A sum of squares for two coupled anharmonic coordinates

(a) A particle in two dimensions has H = −∇² + V with V = 9x⁴ + x²y²/4 + y⁴ − 4xy² − x²/2 (ħ²/2m = 1). E₀ is its lowest energy. Enclose E₀ between a sum of squares and a Gaussian.
(b) As in (a), with V = 9x⁴ + x²y²/4 + 2y⁴ − 4xy² − x²/2.
(c) As in (a), with V = 9x⁴ + x²y²/4 + 9y⁴ − 4xy² − x²/2.

Bounds are rounded outwards (lower ones down, upper ones up). Gaps and percentages come from the rounded numbers as printed.

(a) For any real vector field W, H = ΣAᵢ†Aᵢ + U with Aᵢ = ∂ᵢ + Wᵢ and U = V + div W − |W|². So E₀ ≥ min U.

W = (x/2, y/2) has div W = 1 and |W|² = x²/4 + y²/4, so
  U = 9x⁴ + x²y²/4 + y⁴ − 4xy² − 3x²/4 − y²/4 + 1
    = 9(x² − 5y²/24 − 1/24)² + (39/64)(y² − 15/13)² + 4(xy − y/2)² + 9/52
and E₀ ≥ 9/52 > 0.17.

W = (5x/3 − 1/3, y/3) has div W = 2 and |W|² = 25x²/9 + y²/9 − 10x/9 + 1/9, so
  U = 9x⁴ + x²y²/4 + y⁴ − 4xy² − 59x²/18 − y²/9 + 10x/9 + 17/9
    = 9(x² − 5y²/72 − 20/81)² + (551/576)(y² − 576x/551 − 2816/4959)² + (3/2)(xy − 2y/3)² + (401/3306)(x − 122/1203)² + 3719/3609
and E₀ ≥ 3719/3609 > 1.03.

W = (12x/5 − 4y²/5, 4y/5) has div W = 16/5 and |W|² = 16y⁴/25 − 96xy²/25 + 144x²/25 + 16y²/25, so
  U = 9x⁴ + x²y²/4 + 9y⁴/25 − 4xy²/25 − 313x²/50 − 16y²/25 + 16/5
    = 9(x² + y²/120 − 629/1800)² + (23/64)(y² − 48x/575 − 7531/8625)² + (1/10)(xy − y/2)² + (1581/57500)(x − 443/465)² + 3y²/200 + 139659/77500
and E₀ ≥ 139659/77500 > 1.80.

Upper bound. Let ψ² be Gaussian with variances (α, β) and mean (x₀, 0), so that its kinetic energy is 1/(4α) + 1/(4β). Here ⟨V⟩ = 9x₀⁴ + 54x₀²α + 27α² + x₀²β/4 + αβ/4 + 3β² − 4x₀β − x₀²/2 − α/2. With α = 1/6, β = 1/3 and x₀ = 1/12, E₀ ≤ (3/2 + 3/4) + (1873/2304 + 25/1728 + 1/3 − 1/9 − 25/288) = 22207/6912 < 3.22.

So 1.80 ≤ E₀ ≤ 3.22, a gap of 40% of the zero-point energy (3.57). Numerically (uncertified) E₀ ≈ 3.063. On the same scale the lower bounds 0.17, 1.03 and 1.80 miss it by 81%, 57% and 35%, and the upper by 4.4%.

(b) W = (x, y) has div W = 2 and |W|² = x² + y², so
  U = 9x⁴ + x²y²/4 + 2y⁴ − 4xy² − 3x²/2 − y² + 2
    = 9(x² − y²/24 − 7/36)² + (127/64)(y² − 64x/127 − 206/381)² + (xy − y)² + (190/127)(x − 103/285)² + 84/95
and E₀ ≥ 84/95 > 0.88.

W = (2x, y) has div W = 3 and |W|² = 4x² + y², so
  U = 9x⁴ + x²y²/4 + 2y⁴ − 4xy² − 9x²/2 − y² + 3
    = 9(x² − y²/12 − 1/3)² + (31/16)(y² − 14x/31 − 18/31)² + (7/4)(xy − 9y/14)² + (137/124)(x − 63/137)² + 3y²/112 + 305/274
and E₀ ≥ 305/274 > 1.11.

W = (2x − 1/4, y) has div W = 3 and |W|² = 4x² + y² − x + 1/16, so
  U = 9x⁴ + x²y²/4 + 2y⁴ − 4xy² − 9x²/2 − y² + x + 47/16
    = 9(x² − y²/18 − 11/36)² + (71/36)(y² − 45x/71 − 65/142)² + (5/4)(xy − 3y/5)² + (59/284)(x − 41/118)² + y²/20 + 783/472
and E₀ ≥ 783/472 > 1.65.

W = (2x − y², y) has div W = 3 and |W|² = y⁴ − 4xy² + 4x² + y², so
  U = 9x⁴ + x²y²/4 + y⁴ − 9x²/2 − y² + 3
    = 9(x² + y²/72 − 1/4)² + (575/576)(y² − 54/115)² + 51/23
and E₀ ≥ 51/23 > 2.21.

Upper bound. Here ⟨V⟩ = 9x₀⁴ + 54x₀²α + 27α² + x₀²β/4 + αβ/4 + 6β² − 4x₀β − x₀²/2 − α/2. With α = 1/6, β = 1/3 and x₀ = 1/10, E₀ ≤ (3/2 + 3/4) + (8409/10000 + 53/3600 + 2/3 − 2/15 − 53/600) = 79889/22500 < 3.56.

So 2.21 ≤ E₀ ≤ 3.56, a gap of 38% of the zero-point energy (3.55). Numerically (uncertified) E₀ ≈ 3.393. On the same scale the lower bounds 0.88, 1.11, 1.65 and 2.21 miss it by 71%, 64%, 49% and 33%, and the upper by 4.7%.

(c) W = (2x, 2y) has div W = 4 and |W|² = 4x² + 4y², so
  U = 9x⁴ + x²y²/4 + 9y⁴ − 4xy² − 9x²/2 − 4y² + 4
    = 9(x² − y²/24 − 11/36)² + (575/64)(y² − 96x/575 − 454/1725)² + (xy − y/2)² + (431/575)(x − 227/431)² + y²/4 + 1004/431
and E₀ ≥ 1004/431 > 2.32.

W = (2x − 1/4, 2y) has div W = 4 and |W|² = 4x² + 4y² − x + 1/16, so
  U = 9x⁴ + x²y²/4 + 9y⁴ − 4xy² − 9x²/2 − 4y² + x + 63/16
    = 9(x² − 5/18)² + 9(y² − 2x/9 − 2/9)² + x²y²/4 + (1/18)(x + 1)² + 395/144
and E₀ ≥ 395/144 > 2.74.

Upper bound. Here ⟨V⟩ = 9x₀⁴ + 54x₀²α + 27α² + x₀²β/4 + αβ/4 + 27β² − 4x₀β − x₀²/2 − α/2. With α = 1/6, β = 1/6 and x₀ = 0, E₀ ≤ (3/2 + 3/2) + (3/4 + 1/144 + 3/4 − 1/12) = 637/144 < 4.43.

So 2.74 ≤ E₀ ≤ 4.43, a gap of 39% of the zero-point energy (4.33). Numerically (uncertified) E₀ ≈ 4.308. On the same scale the lower bounds 2.32 and 2.74 miss it by 46% and 36%, and the upper by 2.8%.